Bound states of a tree with eight attractive vertices and four leads

The wires are AC, BD, BE, DF, EG, FH, GI of length 1; AB, HJ of length 2. Half-infinite leads start at F, H (two of them) and J. A continuous ψ has the energy ∫ψ′² + Σαψ(vertex)², with α = −2 at A, D, E, F, G, H, I and J; α = 0 at B and C. Count the levels λ = −κ² below the continuum, and bound them.

Bounds on λ and κ are rounded outwards (lower ones down, upper ones up), and for the supersolution κ coth κℓ is rounded down and κ/sinh κℓ up. Percentages and factors come from the printed bounds, and are rounded up.

For given vertex values, named after the vertices, the least energy is approached with ψ linear on the wires and nearly constant on the leads:

−A²/2 + 5B²/2 + C² − H²/2 − I² − 3J²/2 − AB − 2AC − 2BD − 2BE − 2DF − 2EG − 2FH − 2GI − HJ
= (C − A)² − (3/2)(A + B/3)² − (I + G)² + (G − E)² − (E + B)² + (11/3)(B − 3D/11)² − (3/11)(D + 11F/3)² + (11/3)(F − 3H/11)² − (17/22)(H + 11J/17)² − (20/17)J².

With six negative squares, there are exactly six negative levels.

Cutting every wire at its midpoint lowers all levels, and forcing ψ = 0 at a vertex's neighbours raises the lowest. Either way, each attractive vertex is left at the centre of a star, whose κ solves one equation.

vertex | cut star | pinned star
A | κ[tanh(κ/2) + tanh(κ)] = 2, κ ≤ 1.362 | κ[coth(κ) + coth(2κ)] = 2, κ ≥ 0.742
D, E, G | κ[2 tanh(κ/2)] = 2, κ ≤ 1.544 | unbound: Σ1/ℓ = 2 ≥ 2
F | κ[1 + 2 tanh(κ/2)] = 2, κ ≤ 1.028 | unbound: Σ1/ℓ = 2 ≥ 2
H | κ[2 + tanh(κ/2) + tanh(κ)] = 2, κ ≤ 0.685 | κ[2 + coth(κ) + coth(2κ)] = 2, κ ≥ 0.224
I | κ[tanh(κ/2)] = 2, κ ≤ 2.4 | κ[coth(κ)] = 2, κ ≥ 1.91
J | κ[1 + tanh(κ)] = 2, κ ≤ 1.109 | κ[1 + coth(2κ)] = 2, κ ≥ 0.98

So −5.76 ≤ λ₁ ≤ −3.64.

For given vertex values, the least energy plus κ²∫ψ² is a quadratic form. Its matrix Q has the diagonal α + κ×(leads) + Σκ coth κℓ and the off-diagonals −κ/sinh κℓ. At κ = 2.07, (κ coth κℓ, κ/sinh κℓ) is (2.136, 0.531) for ℓ = 1; (2.071, 0.066) for ℓ = 2. Rounded down and applied to (1, 1, 1, 1, 4, 1, 13, 1, 51, 1), Q gives

A: 2.207×1 − 0.066×1 − 0.531×1 = 1.61
B: 6.343×1 − 0.066×1 − 0.531×(1 + 4) = 3.622
C: 2.136×1 − 0.531×1 = 1.605
D: 2.272×1 − 0.531×(1 + 1) = 1.21
E: 2.272×4 − 0.531×(1 + 13) = 1.654
F: 4.342×1 − 0.531×(1 + 1) = 3.28
G: 2.272×13 − 0.531×(4 + 51) = 0.331
H: 6.347×1 − 0.531×1 − 0.066×1 = 5.75
I: 0.136×51 − 0.531×13 = 0.033
J: 2.141×1 − 0.066×1 = 2.075

Such a positive vector with no negative row (a supersolution) makes Q positive semidefinite, so λ₁ ≥ −4.2849. In general Q has one negative pivot for each level below −κ². Take the pivots from A to J.

At κ = 2.066 they are 2.20, 6.33, 2.00, 2.22, 2.22, 4.21, 2.14, 6.27, 0.0011, 2.13, and at 2.065 the negative one is I's −7.1×10⁻⁵, so −4.2684 ≤ λ₁ ≤ −4.2642.
At κ = 1.133 they are 0.553, 3.85, 0.164, 0.585, 0.512, 0.629, −0.834, 2.18, 0.038, 0.162, and at 1.132 the negative ones are G's −0.87 and J's −1.7, so −1.2837 ≤ λ₂ ≤ −1.2814.
At κ = 1.071 they are 0.457, 3.67, −0.216, 0.575, 0.542, 0.506, −0.748, 1.57, 0.083, 0.032, and at 1.07 the negative ones are C's −0.22, G's −0.77 and J's −0.052, so −1.1471 ≤ λ₃ ≤ −1.1449.
At κ = 1.001 they are 0.352, 3.45, −0.872, 0.448, 0.377, −0.291, 0.724, −2.09, 1.63, 0.0017, and at 1 the negative ones are C's −0.88, F's −0.30, H's −2.3 and J's −0.00063, so −1.0021 ≤ λ₄ ≤ −1.0000.
At κ = 0.926 they are 0.243, 3.15, −2.20, 0.340, 0.222, −1.95, −0.786, 3.52, −0.049, 0.020, and at 0.925 the negative ones are C's −2.2, F's −2.0, G's −0.80, I's −0.055 and J's −0.00086, so −0.8575 ≤ λ₅ ≤ −0.8556.
At κ = 0.234 they are −0.446, 3.09, 2.85, −0.322, 0.077, −12.5, 3.42, −0.270, −0.875, 0.019, and at 0.233 the negative ones are A's −0.45, D's −0.32, F's −13, H's −0.27, I's −0.88 and J's −0.00076, so −0.05476 ≤ λ₆ ≤ −0.05428.

Against those upper bounds, κ² of the deepest cut stars overstates the binding energies by at most 36%, 87%, a factor of 2.1, a factor of 2.4, a factor of 2.2 and a factor of 23, and the supersolution, with κ set just above the numerical ground state's, overstates the first by at most 0.49%.

With R the inverse of the zero-energy form's matrix, changing one α by −1/Rᵥᵥ makes that form singular, and a level passes through zero.

vertex | α | Rᵥᵥ | the count becomes
A | −2 | −13/20 | 5 for α ≥ −6/13 ≈ −0.462
B | 0 | 3/20 | 7 for α < −20/3
C | 0 | 7/20 | 7 for α < −20/7 ≈ −2.86
D | −2 | −33/20 | 5 for α ≥ −46/33 ≈ −1.39
E | −2 | −17/20 | 5 for α ≥ −14/17 ≈ −0.824
F | −2 | 3/20 | 7 for α < −26/3
G | −2 | 3/20 | 7 for α < −26/3
H | −2 | −33/20 | 5 for α ≥ −46/33 ≈ −1.39
I | −2 | −17/20 | 5 for α ≥ −14/17 ≈ −0.824
J | −2 | −17/20 | 5 for α ≥ −14/17 ≈ −0.824